Rydberg blockade on a king's graph with vacancies (21 atoms), at detuning Δ = 3

21 atoms sit on a square grid of spacing 1 (dots are empty):
  1  2  3  .  4
  5  6  7  8  9
 10 11 12 13 14
  . 15 16 17 18
 19 20 21  .  .
A radius of 1.6 blockades 55 pairs. No such pair may be doubly excited. In units of half the Rabi frequency, H = −Σ σˣᵢ − Δk on the allowed configurations, where k counts excited atoms and Δ = 3. Bound the lowest energy E₀.

Bounds, including those on Hψ/ψ, ⟨k⟩ and the cliques' levels, are rounded outwards (lower ones down, upper ones up). Widths come from the printed bounds.

Keeping the blockade only inside the cliques {1,2,5}, {3}, {4,8,9}, {6,7,11,12}, {10}, {13,14,17,18}, {15,16,20,21}, {19} enlarges the space, which can only lower the energy. Each clique is then a superatom whose drive grows as √size, with lowest level −(3 + √(9 + 4×4))/2 = −4, −(3 + √(9 + 4×3))/2 > −3.792 and −(3 + √(9 + 4×1))/2 > −3.303, so E₀ ≥ −3×4 − 2×3.792 − 3×3.303 = −29.493.

Off-diagonal elements are ≤ 0, so E₀ ≥ min Hψ/ψ for any ψ > 0 (Barta). The N(k) configurations with k excitations leave at most F(k) atoms free to be excited. Take ψ = 1.4ᵏ. Then Hψ/ψ (last column) is lowest for an excited set that leaves the most free:
k | N | such a set | its free atoms | F | −k/1.4 − 3k − 1.4F ≥
0 | 1 | {} | {1…21} | 21 | −29.4
1 | 21 | {4} | {1,2,3,5,6,7,10…21} | 18 | −28.92
2 | 155 | {4,19} | {1,2,3,5,6,7,10…14,16,17,18,21} | 15 | −28.43
3 | 512 | {1,3,4} | {10…21} | 12 | −27.95
4 | 804 | {1,3,4,10} | {12,13,14,16…21} | 9 | −27.46
5 | 621 | {1,3,4,10,19} | {12,13,14,16,17,18,21} | 7 | −28.38
6 | 240 | {1,3,4,10,19,21} | {12,13,14,18} | 4 | −27.89
7 | 45 | {1,3,4,10,12,19,21} | {14,18} | 2 | −28.8
8 | 3 | {1,3,4,10,12,14,19,21} | {} | 0 | −29.72
So this ψ gives E₀ ≥ −29.72. From above, ψ = 5.1ᵏ weights the rows by N×26.01ᵏ, mostly k = 6 (6.9%), k = 7 (33.8%) and k = 8 (58.6%). The unrounded weights give ⟨k⟩ ≥ 7.501, so E₀ ≤ −(3 + 2/5.1)⟨k⟩ ≤ −25.44.

Now let ψ be any function of k. Barta gives E₀ ≥ −28.66 if every ratio r(k) = ψ(k+1)/ψ(k) has F(k)r(k) ≤ 28.66 − 3k − k/r(k−1). Rounding each down:
  r(0) = 28.66/21 → 1.364
  r(1) = (28.66 − 3 − 1/1.364)/18 → 1.384
  r(2) = (28.66 − 6 − 2/1.384)/15 → 1.414
  r(3) = (28.66 − 9 − 3/1.414)/12 → 1.461
  r(4) = (28.66 − 12 − 4/1.461)/9 → 1.546
  r(5) = (28.66 − 15 − 5/1.546)/7 → 1.489
  r(6) = (28.66 − 18 − 6/1.489)/4 → 1.657
  r(7) = (28.66 − 21 − 7/1.657)/2 → 1.717
and finally 28.66 − 24 − 8/1.717 ≈ 0.00071 ≥ 0. This is a tridiagonal eigenproblem with squared off-diagonals (k+1)F(k) = 21, 36, 45, 48, 45, 42, 28, 16. Rayleigh's upper bound replaces F(k) by its mean (k+1)N(k+1)/N(k), giving 21, 2²×155/21 ≈ 29.5, 3²×512/155 ≈ 29.7, 4²×804/512 ≈ 25.1, 5²×621/804 ≈ 19.3, 6²×240/621 ≈ 13.9, 7²×45/240 ≈ 9.19, 8²×3/45 ≈ 4.27.

Barta's and Rayleigh's bounds, each optimized separately, with parameters counted after symmetry and widths relative to the 2.813 that driving provably gains below −24:
  ψ(k), from the two tridiagonal eigenvalues (8 parameters): [−28.6583, −25.4673], 113%
  a factor per excited atom (21 parameters, 0.4 s): [−27.3589, −26.7909], 20%
  × a function of k (28 parameters, 0.3 s): [−27.0588, −26.7912], 9.5%
  × a factor per free atom (45 parameters, 2 s): [−26.8400, −26.8114], 1.0%
  × pair factors at distance 2 in the blockade graph (110 parameters, 31 s): [−26.8336, −26.8115], 0.79%
  eigenvector (all 2402 configurations): [−26.8131, −26.8130]

Eigenvectors also give E₀ ≥ −25.0193 at Δ = 2.75 and −28.6317 at 3.25. By concavity in Δ, the ground state's ⟨k⟩ lies between 4(26.813 − 25.0193) = 7.1748 and 4(28.6317 − 26.813) = 7.2748. So a measurement finds one of the 3 maximum independent sets with probability ≥ ⟨k⟩ − 7 ≥ 0.1748 (numerically 0.45).